A ground-state bootstrap for a spin-½ chain with XYY, YZY and X terms

Each site n ∈ ℤ has a spin ½, with Pauli matrices Xₙ, Yₙ, Zₙ, and

H = Σₙ [−XₙYₙ₊₁Yₙ₊₂ + YₙZₙ₊₁Yₙ₊₂ + 2 Xₙ].

Without a trial state, bound ⟨ZₙZₙ₊₁⟩ and the energy per site, e, in every translation-invariant ground state.

Bounds are rounded outwards (lower ones down, upper ones up). Widths and percentages come from the printed bounds.

A ground state is stationary and no local operator A can lower its energy, so ⟨[H, A]⟩ = 0 and ⟨A†[H, A]⟩ ≥ 0. Here

[H, Xₙ] = 2i(Xₙ₋₂Yₙ₋₁Zₙ − Yₙ₋₂Zₙ₋₁Zₙ + Xₙ₋₁ZₙYₙ₊₁ + Yₙ₋₁YₙYₙ₊₁ − ZₙZₙ₊₁Yₙ₊₂),
[H, Yₙ] = 2i(2Zₙ − Yₙ₋₁XₙYₙ₊₁ − ZₙYₙ₊₁Yₙ₊₂),
[H, Zₙ] = 2i(−2Yₙ − Xₙ₋₂Yₙ₋₁Xₙ + Yₙ₋₂Zₙ₋₁Xₙ − Xₙ₋₁XₙYₙ₊₁ + XₙZₙ₊₁Yₙ₊₂ + YₙYₙ₊₁Yₙ₊₂).

A semidefinite program over locally translation-invariant density matrices on four spins gives only ⟨ZₙZₙ₊₁⟩ ≥ −1. Each line adds one equation, or the real part of one inequality, rescaled and with its strings translated to the origin. It was picked for its gain and brevity, from up to 12 violated ones tried at that step. Its value at the previous optimum and the program's new bound follow.
- A = Y₁ − iZ₁: ⟨4X₁ − 2Y₁Y₂ − 4X₁Y₂Y₃ + 3Y₁Z₂Y₃⟩ ≤ −4 (was 0.00), and now ⟨ZₙZₙ₊₁⟩ ≥ −0.552.
- A = Y₁Z₂: ⟨2Y₁Y₂ − 2Z₁Z₂ + X₁X₃ − Y₁X₂Z₃Y₄ − Y₁Y₂Y₃Y₄⟩ = 0 (was 1.33), and now ⟨ZₙZₙ₊₁⟩ ≥ −0.362.
- A = Y₁ − 2Y₂ + 2iZ₂: ⟨18X₁ − 12Y₁Y₂ − 4Z₁Z₂ − 2X₁X₃ − 17X₁Y₂Y₃ + 13Y₁Z₂Y₃ + 2Y₁X₂Z₃Y₄ + 2Y₁Y₂Y₃Y₄⟩ ≤ −16 (was −14.65), and now ⟨ZₙZₙ₊₁⟩ ≥ −0.301.
- A = Y₁X₂: ⟨Y₁Y₂ + 2Z₁X₂ + X₁Z₃ − Y₁Z₂Z₃Y₄⟩ = 0 (was 0.32), and now ⟨ZₙZₙ₊₁⟩ ≥ −0.293.

Starting afresh from ⟨ZₙZₙ₊₁⟩ ≤ 1:
- A = Y₁ − iZ₁: ⟨4X₁ − 2Y₁Y₂ − 4X₁Y₂Y₃ + 3Y₁Z₂Y₃⟩ ≤ −4 (was 0.00), and now ⟨ZₙZₙ₊₁⟩ ≤ 0.660.
- A = Y₁Z₂: ⟨2Y₁Y₂ − 2Z₁Z₂ + X₁X₃ − Y₁X₂Z₃Y₄ − Y₁Y₂Y₃Y₄⟩ = 0 (was −1.61), and now ⟨ZₙZₙ₊₁⟩ ≤ 0.438.
- A = Y₁ + 2Y₂ − 2iZ₂: ⟨18X₁ − 4Y₁Y₂ + 4Z₁Z₂ + 2X₁X₃ − 17X₁Y₂Y₃ + 13Y₁Z₂Y₃ − 2Y₁X₂Z₃Y₄ − 2Y₁Y₂Y₃Y₄⟩ ≤ −16 (was −14.00), and now ⟨ZₙZₙ₊₁⟩ ≤ 0.380.
- A = Y₁: ⟨2Z₁ − Y₁X₂Y₃ − Z₁Y₂Y₃⟩ = 0 (was −0.94), and now ⟨ZₙZₙ₊₁⟩ ≤ 0.356.

Starting afresh from e ≤ 2.222:
- A = 2Y₁Y₂ − iY₁Z₂ − 2iZ₁Y₂: ⟨52X₁ + 24X₁X₂ − 12Y₁Y₂ − 26X₁Y₂Y₃ + 4X₁Z₂Z₃ + 13Y₁Z₂Y₃ − 4X₁Y₃Y₄ − 8X₁X₂Y₃Y₄⟩ ≤ −24 (was 82.48), and now e ≤ 0.033.
- A = 2Y₁ − iZ₁ − Y₁X₂: ⟨4X₁ − 4X₁X₂ − 2Y₁Y₂ − 4X₁Y₂Y₃ − X₁Z₂Z₃ + 4Y₁Z₂Y₃ − Z₁Y₂Y₃⟩ ≤ −4 (was 3.79), and now e ≤ −0.864.
- A = Y₁X₂: ⟨Y₁Y₂ + 2Z₁X₂ + X₁Z₃ − Y₁Z₂Z₃Y₄⟩ = 0 (was 1.25), and now e ≤ −0.934.

The state may be averaged over complex conjugation and over the Pauli strings that commute with H, which settles many equations. With the remaining ones that fit the window (for single strings A within it), and the inequalities of all A on k adjacent spins, the bounds are as follows. Widths are those of e, relative to the estimate |e| ≈ 2.2023 from the trial state below.

spins | k | equations | ⟨ZₙZₙ₊₁⟩ | e | width / |e| | time
3 | 1 | 1 | −0.748 to 0.934 | −2.388 to −0.886 | 68% | 0.05 s
4 | 2 | 5 | −0.016 to 0.273 | −2.222 to −1.822 | 18% | 0.1 s
5 | 3 | 22 | 0.160 to 0.210 | −2.213 to −2.142 | 3.2% | 1 s
6 | 3 | 92 | 0.181 to 0.206 | −2.208 to −2.158 | 2.3% | 31 s

A matrix-product state of bond dimension 32 has ⟨ZₙZₙ₊₁⟩ = 0.2037 and proves e ≤ −2.2023. On five spins:

conditions | ⟨ZₙZₙ₊₁⟩
equations only | −0.574 to 0.506
equations, k = 1 | −0.185 to 0.271
equations, k = 2 | 0.050 to 0.229
equations, k = 3 | 0.160 to 0.210
e ≤ −2.2023 only | 0.140 to 0.256
equations, k = 3, e ≤ −2.2023 | 0.187 to 0.207

The interval from commutators, of width 0.050, is 2.3 times narrower than the one from the trial energy, of width 0.116. On five spins positivity alone gives e ≥ −2.213, and commutators add nothing to these digits. Without a trial state, the best bounds are 0.181 ≤ ⟨ZₙZₙ₊₁⟩ ≤ 0.206 and −2.208 ≤ e ≤ −2.158. They come from the first table's row for six spins. The programs' certificates are not printed.